Moment hierarchy for the spin-1 Heisenberg model on the plaquette square lattice, J = (0.6, 1)

Spins 1 sit on the infinite plaquette square lattice. Its 2D cell has four sites (A1 to A4), and A2(0,−1) is A2 shifted by (0,−1) cells. Each cell's eight bonds form two symmetry classes:
class 1, J₁ = 0.6: A1–A2, A1–A4, A2–A3, A3–A4 (making squares)
class 2, J₂ = 1: A1–A2(0,−1), A1–A4(−1,0), A2–A3(−1,0), A3–A4(0,1) (making squares)
H = Σ J Sᵢ·Sⱼ counts each bond once, with ħ = 1. Bound the ground-state energy per site, e.

Bounds and proved ranges are rounded outwards (lower ends down, upper ends up), and a tiny safety margin can shift even round values. Gaps and percentages come from the printed numbers.

Let c₁, c₂ be the means of ⟨S·S⟩ over each class. Then e = 0.6 c₁ + c₂. Squares give a first bound. Their four-spin terms cancel by S×S = iS, and an unbonded pair is given its extreme S·S.
Let S be A1's spin, and L₁ the sum over A2, A4 and L₂ the sum over A2(0,−1), A4(−1,0). For U = −3.99 S − 0.56 L₁ − L₂ + iS×(0.56 L₁ + L₂) and V = 3.99 + S·(0.56 L₁ + L₂),
  0 ≤ U†·U + V² = 47.7603 + 12.4656 S·L₁ + 20.94 S·L₂ + 0.9408 L₁² + 3.36 L₁·L₂ + 3L₂².
On average S·L₁ = 2c₁, S·L₂ = 2c₂, L₁² ≤ 6, L₁·L₂ ≤ 4 and L₂² ≤ 6, so 24.9312 c₁ + 41.88 c₂ ≥ −84.8451.
Multiplying by 0.02388 gives e ≥ −2.02611 + R, with the remainder R = 0.00465 c₁ − 0.0001 c₂ (rounded away from zero). Since c₁ ≥ −2 and c₂ ≤ 1, R ≥ −0.0094. So e ≥ −2.0356.

Any state bounds e from above. These repeat a unit along the given cell vectors, perhaps with commuting or disjoint gates on top, so that interval arithmetic can evaluate them on the infinite lattice.
optimized unit | repeated by | e ≤
four unentangled spins | (1,0) (0,1) | −1.6 + 10⁻⁶
four spins with 8 commuting gates exp(−iθSᶻSᶻ), one a bond, in local axes | (1,0) (0,1) | −1.8280
one 8-site cluster | (1,0) (0,2) | −1.8182
one 8-site cluster joined by two 3-site and one 2-site gate | (1,0) (0,2) | −1.8568

The matrix ⟨P†Q⟩ over any list of operators is positive semidefinite in every state. A ground state averaged over symmetries keeps its energy, so entries can be equated under translations and 8 point operations, and many vanish or coincide by spin symmetries and time reversal. Optimizing over the remaining entries, or moments, is a semidefinite program, whose dual certificate is verified in interval arithmetic. The list is centred on A1, with 1 included, and reach is the sum of an operator's sites' distances from the centre, in bonds. For example, with A1, A2, A2(0,−1) as sites 0 to 2, the matrix's real part, summed over components, includes
P \ Q | S₀ | S₁ | S₂ | iS₀×S₁ | iS₀×S₂
S₀ | 2 | c₁ | c₂ | −c₁ | −c₂
S₁ | c₁ | 2 | ⟨S₁·S₂⟩ | c₁ | 0
S₂ | c₂ | ⟨S₁·S₂⟩ | 2 | 0 | c₂
iS₀×S₁ | −c₁ | c₁ | 0 | 4 − c₁ − ⟨(S₀·S₁)²⟩ | 2⟨S₁·S₂⟩ − Re⟨(S₀·S₁)(S₀·S₂)⟩
iS₀×S₂ | −c₂ | 0 | c₂ | 2⟨S₁·S₂⟩ − Re⟨(S₀·S₁)(S₀·S₂)⟩ | 4 − c₂ − ⟨(S₀·S₂)²⟩

rung | operators added (how many) | moments | e ≥ | relative gap to −1.8568 | uncertified c₁, c₂ | seconds
1 | Sᵢ to reach 1 (5) | 6 | −3.2001 | 72% | −2.00, −2.00 | <0.1
2 | Sᵢ to reach 4 (41) | 54 | −3.2001 | 72% | −2.00, −2.00 | <0.1
3 | Sᵢ·Sⱼ on bonds to reach 7 (64) | 198 | −3.2001 | 72% | −2.00, −2.00 | <0.1
4 | Sᵢ×Sⱼ on bonds to reach 5 (36) | 341 | −1.9535 | 5.2% | −1.09, −1.30 | 0.2
5 | rank-2 SᵢSⱼ on bonds to reach 5 (36) | 341 | −1.9535 | 5.2% | −1.09, −1.30 | 0.3
6 | products of spins two steps apart to reach 2 (42) | 759 | −1.9277 | 3.8% | −1.06, −1.29 | 0.7
7 | three-spin products to reach 3 (72) | 1380 | −1.9189 | 3.3% | −1.05, −1.29 | 2
8 | Sᵢ to reach 8 (145); Sᵢ·Sⱼ on bonds to reach 11 (144); Sᵢ×Sⱼ on bonds to reach 11 (144); rank-2 SᵢSⱼ on bonds to reach 11 (144); products of spins two steps apart to reach 6 (282); three-spin products to reach 5 (136) | 6939 | −1.9048 | 2.6% | −1.04, −1.28 | 130
Rank 2 is the symmetric traceless part of the tensor product, and pairs two steps apart get all three products. Three-spin products live on connected triples, as Sᵢ(Sⱼ·Sₖ) and Sᵢ·(Sⱼ×Sₖ). The levels of a two-arm star require 2c₁ ≥ −3, but rungs 1, 2 and 3 have −4.00, −4.00 and −4.00. Rung 4 has −2.18.

Starting from rung 7's −1.9189, each group of operators is either dropped or extended by one shell, and the extensions' gains were used to choose rung 8:
operators | e ≥ if dropped | next reach (how many) | moments | e ≥ if extended
Sᵢ | −1.9613 | 5 (61) | 1617 | −1.9146
Sᵢ·Sⱼ on bonds | −1.9243 | 9 (100) | 1550 | −1.9189
Sᵢ×Sⱼ on bonds | −1.9500 | 7 (64) | 1652 | −1.9132
rank-2 SᵢSⱼ on bonds | −1.9189 | 7 (64) | 1652 | −1.9189
products of spins two steps apart | −1.9251 | 4 (138) | 1970 | −1.9174
three-spin products | −1.9277 | 4 (88) | 1606 | −1.9187
Dropping Sᵢ costs most, 0.0424 or 68% of that rung's gap. Of the extensions that were run, that of Sᵢ×Sⱼ on bonds gains most, 0.0057 or 9.2% of that rung's gap.

Rung 8 raises the −2.0356 worked out above to −1.9048, with a separate certificate that isn't printed. So −1.9048 ≤ e ≤ −1.8568, which is 0.2568 to 0.3048 below the unentangled state's −1.6. Quantum Monte Carlo on 1024 sites at temperature 1/20 gives an uncertified −1.8858 ± 0.0003, 40% of the way from the lower bound to the upper. Minimizing and maximizing a mean under rung 7 and e ≤ −1.8568 bounds it too.
symmetry-averaged mean | rung 8, uncertified | best trial state | proved range
c₁ | −1.039 | −0.977 | −1.253 to −0.748
c₂ | −1.281 | −1.270 | −1.408 to −1.105
S·S on A1–A3 (2 steps) | 0.817 | not run | 0.431 to 0.984
S·S on A1–A3(−1,0) (2 steps) | 0.868 | not run | 0.649 to 0.981
S·S on A1–A2(1,0) (3 steps) | −0.783 | not run | −1.062 to −0.377
S·S on A1–A2(1,−1) (3 steps) | −0.809 | not run | −1.056 to −0.502
S·S on A1–A1(1,1) (4 steps) | 0.758 | not run | not run

At other values of the spin S, rung 7 and a state with commuting gates, its repeating unit and angles chosen afresh for each row, give these bounds, beside the rung's uncertified means, all divided by S²:
S | e/S² ≥ | e/S² ≤ | relative gap | c₁ | c₂ | S·S on A1–A3
1/2 | −2.2928 | −2.0896 | 9.7% | −1.03 | −1.67 | 0.66
3/2 | −1.8056 | −1.7485 | 3.3% | −1.04 | −1.18 | 0.89
2 | −1.7517 | −1.7101 | 2.4% | −1.03 | −1.13 | 0.92
5/2 | −1.7201 | −1.6874 | 1.9% | −1.03 | −1.10 | 0.94
3 | −1.6994 | −1.6725 | 1.6% | −1.02 | −1.09 | 0.95